Bounds on the spread of a 6a′ hole in HNS

HNS lies in the yz plane, with z pointing from N to S and H on the +y side. It has N–H = 1.04 Å, N–S = 1.58 Å and ∠HNS = 109°. Ĥ is the Coulomb Hamiltonian of 12 electrons (12 more are frozen) in 9 orbitals: 6a′² 7a′² 8a′² 9a′² 2a″² 10a′² of Hartree–Fock (RHF) in cc-pVDZ, and the 3 virtual combinations closest to the STO-3G space. Its rounded integrals define a finite-basis problem, not the continuum one. Energies are in eV, with totals counted from E(RHF) = −452.482 Eh. The Fock levels are 6a′ −33.21 (60% on N), 7a′ −23.27 (54% on S), 8a′ −17.15 (49% on N), 9a′ −14.46 (61% on N), 2a″ −12.63 (51% on S), 10a′ −9.47 (80% on S), 3a″ 2.59 (51% on N), 11a′ 12.20 (54% on S) and 12a′ 14.98 (52% on H). Percentages are uncertified weights of orbitals on atoms and, below, of vectors in excitations i → a of the RHF determinant (only the largest are listed).

ψ is the lowest of 1316 ¹A′ states (in Cs). An electron is suddenly removed from 6a′. Bound the probability F(t) that the ion is left less than t above ψ, from k Lanczos steps on the normalized hole state. Their diagonal and off-diagonal elements a_k and b_k are fixed by its first 2k energy moments (ψ comes from an untimed, verified diagonalization). Bounds are rounded outwards. Widths are taken from the printed bounds; other table entries, intermediate steps and diagnostics use unrounded values.

The 6a′ spin orbital has occupation 0.9946, and its hole spreads over 3080 ²A′ states with mean a₁ = 33.405, against Koopmans' 33.21. The variance, b₁² = 6.725², is 14% 6a′ 8a′ → 12a′, 12% 7a′ 2a″ → 3a″ and 12% 6a′ 2a″ → 3a″. By Cantelli, F(25) ≤ 6.725²/(6.725² + 8.405²) ≈ 0.391 and F(49) ≥ 15.595²/(6.725² + 15.595²) ≈ 0.843.

With a₂ = 50.599 and b₂ = 17.021, the orthonormal polynomials at t = 37 are p₁ = 3.595/6.725 = 0.5346 and p₂ = (−13.599×0.5346 − 6.725)/17.021 = −0.8222. So a line at 37 can hold at most 1/(1 + 0.5346² + 0.8222²) ≈ 0.510. It does so when the Lanczos matrix is extended to 3×3 with the diagonal element 37 − 17.021×0.5346/(−0.8222) ≈ 48.1, which gives the rounded weights 0.4686 at 27.9, 0.5097 at 37 and 0.0216 at 67.1. By the Chebyshev–Markov–Stieltjes inequalities, its weight below t, without and with that line, encloses the true one: F(37) is in [0.468, 0.979]. No gap is needed.

The chain goes on with (a, b) = (55.3, 23.7), (67.6, 30.4), …, and 32 steps take 320 ms. The table bounds F(t), and its last row the most that any cell of a fine partition of the energy axis can hold:
t | k = 1 | k = 2 | k = 4 | k = 8 | k = 16 | k = 32
25 | [0, 0.391] | [0, 0.211] | [0, 0.172] | [0.001, 0.111] | [0.001, 0.083] | [0.009, 0.025]
29 | [0, 0.700] | [0, 0.618] | [0, 0.582] | [0.008, 0.514] | [0.043, 0.419] | [0.164, 0.301]
31 | [0, 0.887] | [0, 0.887] | [0.025, 0.810] | [0.077, 0.724] | [0.144, 0.616] | [0.225, 0.446]
33 | [0, 0.997] | [0.059, 0.958] | [0.132, 0.925] | [0.217, 0.876] | [0.279, 0.824] | [0.332, 0.779]
35 | [0.053, 1] | [0.272, 0.972] | [0.320, 0.960] | [0.402, 0.938] | [0.499, 0.908] | [0.652, 0.858]
37 | [0.222, 1] | [0.468, 0.979] | [0.510, 0.971] | [0.600, 0.953] | [0.708, 0.929] | [0.774, 0.902]
41 | [0.560, 1] | [0.689, 0.990] | [0.747, 0.980] | [0.816, 0.967] | [0.857, 0.955] | [0.887, 0.941]
49 | [0.843, 1] | [0.851, 1] | [0.900, 0.993] | [0.922, 0.986] | [0.942, 0.977] | [0.951, 0.971]
any one line | ≤ 1 | ≤ 0.94 | ≤ 0.82 | ≤ 0.68 | ≤ 0.55 | ≤ 0.46

Diagonalization (uncertified) finds the main lines 0.10 at 27.38 (30% 7a′ 2a″ → 3a″), 0.059 at 31.78 (14% 9a′ 2a″ 10a′ → 3a″ 12a′), 0.074 at 32.91 (10% 9a′² 10a′² → 3a″² 11a′) and 0.083 at 33.50 (14% 9a′² 2a″ → 3a″ 11a′). The widest interval left, at t = 33, is 0.09 eV from the line at 32.91. At k = 32, the moments prove that no state of the ion holds half of the 6a′ hole, so the orbital picture fails for it.

For each hole, the same bounds on F at a window's two ends bound the weight in it:
hole | occupation | a₁ | b₁ | k | heaviest Ritz line | window | weight in it
6a′ | 0.995 | 33.40 | 6.73 | 32 | 0.442 at 33.06 | 31 to 35 | [0.206, 0.633]
7a′ | 0.994 | 23.49 | 5.72 | 32 | 0.549 at 21.07 | 19 to 23 | [0.500, 0.794]
8a′ | 0.990 | 17.49 | 5.98 | 32 | 0.683 at 15.86 | 14 to 18 | [0.718, 0.853]
9a′ | 0.990 | 14.72 | 6.24 | 32 | 0.641 at 12.53 | 11 to 15 | [0.794, 0.828]
2a″ | 0.951 | 13.79 | 4.39 | 32 | 0.949 at 13.05 | 11 to 15 | [0.948, 0.952]
10a′ | 0.996 | 9.55 | 4.39 | 32 | 0.952 at 8.73 | 7 to 11 | [0.951, 0.953]